A moment bootstrap for the spinless t–V model on the chain at n = 1/2

Spinless fermions move on an infinite one-dimensional lattice. The bonds are j–(j+1). Each site has two bonds.

  H = Σ_bonds [−t T_ij + V q_i q_j],

with T_ij = c†_i c_j + h.c. and q_i = n_i − ½. Here t = 1 and V = −1. There are n = 1/2 fermions per site, and e is the ground-state energy per site. Which families of operators raise the lower bound on e most?

Bounds on e are rounded outwards (lower ones down, upper ones up), and a tiny safety margin can shift even round values. Gaps and percentages come from the rounded bounds.

For any operators O_a, the matrix ⟨O_a† O_b⟩ is positive semidefinite. The expectation values (moments) of a ground state averaged over the symmetries of H, particle–hole included, obey this. So the least energy of all symmetric moments that do, and that have the given density, is a lower bound, which a sum of squares certifies. The equation of motion
  [c_1, H] = −[c_0 + c_2] − [q_0 + q_2] c_1
suggests which O to try.

Positive density matrices on single bonds, kept throughout, give e ≥ −0.75001. At that optimum the amplitudes g = ⟨c†_i c_j⟩ around a site have Σg² = 2 × 0.500² ≈ 0.500, above Pauli's limit ⟨n⟩(1 − ⟨n⟩) = 0.500 × 0.500 ≈ 0.250. Operators are taken from windows: those of radius 0 to 15, counted in bonds, around the sites 0 1 2 3 4 5 6 7 hold 8, 10, 12, 14, …, 36 and 38 sites. Taking as O every c_i and c†_i in the largest window gives −0.56868. With windows of radius 0, 1, 2, 3, 5, 8, 12 and 15 this bound is −0.57665, −0.57361, −0.57198, −0.57100, −0.56994, −0.56923, −0.56883 and −0.56868.

Upper bounds come from trial states. Uncorrelated sites, filled at random, have energy 0. A Hartree–Fock state with about equal densities on all sites gives e ≤ −0.53529. Matrix-product states of bond dimension 16 and 40 give e ≤ −0.54898 and −0.54903. A gap is the distance from a lower bound to −0.54903, relative to the energy 0.54903 gained over the uncorrelated sites.

Each round now tries every remaining family and keeps the best. One-site operators fill the window of radius 7, and the others that of radius 6, which has 19 bonds. Here a pair i, j is a bond; a triple i, j, k is any three connected sites; l is two bonds from i. Adjoints are included. The 7-site ρ is the density matrix of the sites 0 1 2 3 4 5 6. A ground state also has ⟨[H, O]⟩ = 0, which is tried for number-conserving O of low degree whose equation needs no new moments. Each entry is the rise of the rounded lower bound, in percent of the distance 0.01965 from −0.56868 to the upper bound, and 0 stands for anything under 0.05.
family | new moments at first | round 1 | round 2 | round 3 | round 4
{n_i, c†_i c_j} | 55 | 49.9 | 22.0 | kept | kept
c_i c_j | 18 | 0 | 0 | 0 | 0
q_i c_j | 54 | 53.9 | 9.0 | 0.2 | 0.1
q_i q_j | 18 | 0 | 0 | 0 | 0
c†_i c_j c_k | 93 | 1.2 | 8.0 | 0 | 0
q_i q_j c_k | 93 | 0 | 10.8 | 0.1 | 0.1
c_i c_j c_k | 11 | 0 | 0 | 0 | 0
c†_i c_l | 34 | 0 | 0 | 0.6 | kept
c_i c_l | 18 | 0 | 0 | 0 | 0
q_i c_l | 55 | 0 | 7.1 | 0 | 0
7-site ρ | 356 | 67.4 | kept | kept | kept
⟨[H, O]⟩ = 0 | 0 | no equations | 0.4 | 0.2 | 0.2
Once 7-site ρ is in, the gain from q_i q_j c_k grows from 0% to 10.8%. Once 7-site ρ is in, the gain from q_i c_l grows from 0% to 7.1%. Most of what q_i c_j offered in round 1 is also supplied by 7-site ρ.

In the ladder each row adds to those above it. The last columns are some uncertified means at one optimum. Sums and limits use their unrounded values.
added | moments | largest matrix | seconds for this solve alone | lower bound | gap | T_ij | q_i q_j | Σg² | Pauli's limit
bonds only | 2 | 2 | <0.1 | −0.75001 | 37% | 1.000 | −0.250 | 0.500 | 0.250
c_i | 20 | 38 | <0.1 | −0.56868 | 3.6% | 0.637 | −0.069 | 0.203 | 0.250
7-site ρ | 376 | 38 | 0.2 | −0.55543 | 1.2% | 0.626 | −0.070 | 0.196 | 0.250
{n_i, c†_i c_j} | 417 | 61 | 0.3 | −0.55111 | 0.38% | 0.624 | −0.073 | 0.195 | 0.250
c†_i c_l | 457 | 97 | 0.6 | −0.55100 | 0.36% | 0.624 | −0.073 | 0.195 | 0.250
⟨[H, O]⟩ = 0 | 457 | 97 | 0.4 | −0.55096 | 0.35% | 0.624 | −0.073 | 0.195 | 0.250
all the others at once | 987 | 220 | 3 | −0.55088 | 0.34% | 0.624 | −0.073 | 0.195 | 0.250

From the bound −0.55096 after round 4, leaving out {n_i, c†_i c_j} costs 0.00440; 7-site ρ costs 0.00119; c†_i c_l costs 0.00011; ⟨[H, O]⟩ = 0 costs 0.00004; c_i costs next to nothing.

Result: −0.55088 ≤ e ≤ −0.54903, a gap of 0.34%. The best mean-field energy found, −0.53529, is too high by 0.01374 to 0.01559.